Fermions at fillings 3/8, 1/2 and 3/4 of the lowest Landau level, with V₁ = 1, V₅ = 0.3 and V₇ = 0.2

Spin-polarized fermions on the infinite plane are confined to the lowest Landau level, with ν particles per flux quantum. A pair with relative angular momentum m costs Vₘ, with V₁ = 1, V₅ = 0.3 and V₇ = 0.2, and all others zero. We bound e, the least energy per particle, in this projected model.

Bounds are rounded outwards: lower ones down, and upper ones (the trial states' energies) up. Gaps and percentages come from the printed numbers.

The guiding centres Rⱼ have a structure factor s = ⟨|Σⱼ exp(ik·Rⱼ)|²⟩/N ≥ 0, averaged over angles and without the mean density's peak. Write x = k² and [f] = ∫s f exp(−x/2) dx. A particle has on average aₘ = 2ν − 2(−1)ᵐ + [Lₘ] ≥ 0 partners of relative angular momentum m, with Laguerre's Lₘ(x). The statistics make aₘ = 0 for even m. Pairs of holes can't be negative in number either, so aₘ ≥ 8 − 4/ν for odd m. With U = L₁ + 0.3L₅ + 0.2L₇ = 3/2 − (39/10)x + (18/5)x² − (5/3)x³ + (17/48)x⁴ − (3/80)x⁵ + (7/3600)x⁶ − (1/25200)x⁷, e = ½ΣVₘaₘ = 1.5ν + 1.5 + [U]/2. Since s ≥ 0, any W ≤ U has [W] ≤ [U]. A certificate is a W whose moment the constraints bound from below. Interval arithmetic proves each inequality for all x > 0.

Those are the pair constraints. For three-fermion operators O, ⟨O†O + OO†⟩ ≥ 0 gives matrix conditions on the same unknowns. T2 is for a pair with odd m and a hole with angular momentum j about it, up to some m + j. Its diagonal is aₘ/4 + [ψ] ≥ 1, where ψ = 2(i!/(i + l)!) xˡ Lᵢ⁽ˡ⁾(x)² exp(−x/2), i = min(m, j) and l = |m − j|. T1 is for three particles, up to some total angular momentum, and starts with 3a₁ + a₃ ≥ 16 − 16/(3ν).

ν = 3/8. No short certificate was found that gains much.

ν = 1/2. Use T2 for m = 1 and j = 4, with ψ = (1/12)x³(4 − x)² exp(−x/2). The optimum with pair constraints alone violates it, with a₁/4 + [ψ] = 0.440.
W = −1.984L₀ + 0.12725L₁ − 1.001L₂ − 0.251L₄ − 0.136L₆ + 0.2L₇ + 0.509ψ = −3.04475 + 2.29475x − 0.347x²/2 − 3.276x³/6 + 4.709x⁴/24 − 3.384x⁵/120 + 1.264x⁶/720 − 0.2x⁷/5040 + 0.509ψ ≤ U

x | 0.5 | 1 | 2.3 | 4.9 | 7 | 10 | 18.8
U | 0.263 | −0.148 | −0.933 | −4.792 | −4.893 | −4.881 | −788
W | −1.947 | −1.068 | −0.934 | −4.794 | −7.809 | −32.34 | −789

So [W] = −6.8895 + 6.0895ν + 0.2a₇ + 0.509(a₁/4 + [ψ] − 1), and e ≥ 2.25 − 1.922375 = 0.327625.

ν = 3/4. Take W = U.

So [W] = −1.25 + (a₁ − 8/3) + 0.3(a₅ − 8/3) + 0.2(a₇ − 8/3), and e ≥ 2.625 − 0.625 = 2.

Upper bounds come from Hartree–Fock states. Uniform occupation gives 2νΣVₘ, and each density wave adds its direct energy less its exchange. Laughlin's 1/p state has aₘ = 0 for m < p, so its energy is at most the largest that the constraints then allow. Each crystal starts as named and is iterated towards self-consistency, which changes its pattern where marked. Five crystals that converged poorly, and one with nearly the same aₘ as another, are left out.

State | ν = 3/8 | ν = 1/2 | ν = 3/4
uniform occupation | 1.125 | 1.500 | 2.250
stripes | 0.672 (period 3.2) | 1.105 (period 3.2) | 2.114 (period 3.2)
triangular Wigner crystal | 0.684 | 1.036 | 2.139 (of holes)
triangular crystal of 2-particle bubbles | 0.692 (relaxed to a honeycomb) | 1.248 (partly rearranged) | 2.206 (of holes)
domains of Laughlin's 1/3 and 2/3 | 0.890 | 1.418 | –

Optimized lower bounds follow, first from the pair constraints up to a given m, and last with one group of them left out.

Constraints | ν = 3/8 | ν = 1/2 | ν = 3/4 | Time
m ≤ 7 | 0 | 0.227 | 2.000 | 0.03 s
m ≤ 11 | 0 | 0.232 | 2.000 | 0.04 s
m ≤ 15 | 0 | 0.233 | 2.000 | 0.05 s
m ≤ 19 | 0 | 0.243 | 2.000 | 0.07 s
pairs and T1 to 15 | 0 | 0.578 | 2.000 | 0.2 s
pairs and T2 to 4 | 0 | 0.243 | 2.000 | 0.08 s
pairs and T2 to 10 | 0.099 | 0.666 | 2.000 | 0.3 s
pairs and T1 to 15 and T2 to 16 | 0.152 | 0.718 | 2.000 | 1.1 s
m ≤ 19 without aₘ ≥ 0 | −0.506 | 0.195 | 1.999 | –
m ≤ 19 without hole pairs | – | – | 1.597 | –

With gaps relative to the best trial energy:
At ν = 3/8, 0.152 ≤ e ≤ 0.672 (77%); T1 and T2 close 23% of the gap that pairs leave.
At ν = 1/2, 0.718 ≤ e ≤ 1.036 (31%); T1 and T2 close 60% of the gap that pairs leave.
At ν = 3/4, 2.000 ≤ e ≤ 2.114 (5.4%); T1 and T2 add nothing visible to the pair constraints.

The first amplitudes at the relaxations' optima are uncertified, and 0 means under 0.0005. They're left out for ν = 3/8.

m | 1 | 3 | 5 | 7
ν = 1/2: aₘ with pair constraints | 0.29 | 4.64 | 0.66 | 0
with T1 and T2 | 0.76 | 3.31 | 1.61 | 0.97
in the best trial state | 1.17 | 2.58 | 1.99 | 1.50
ν = 3/4: aₘ with pair constraints | 2.67 | 3.49 | 2.67 | 2.67
in the best trial state | 2.77 | 3.13 | 2.90 | 2.92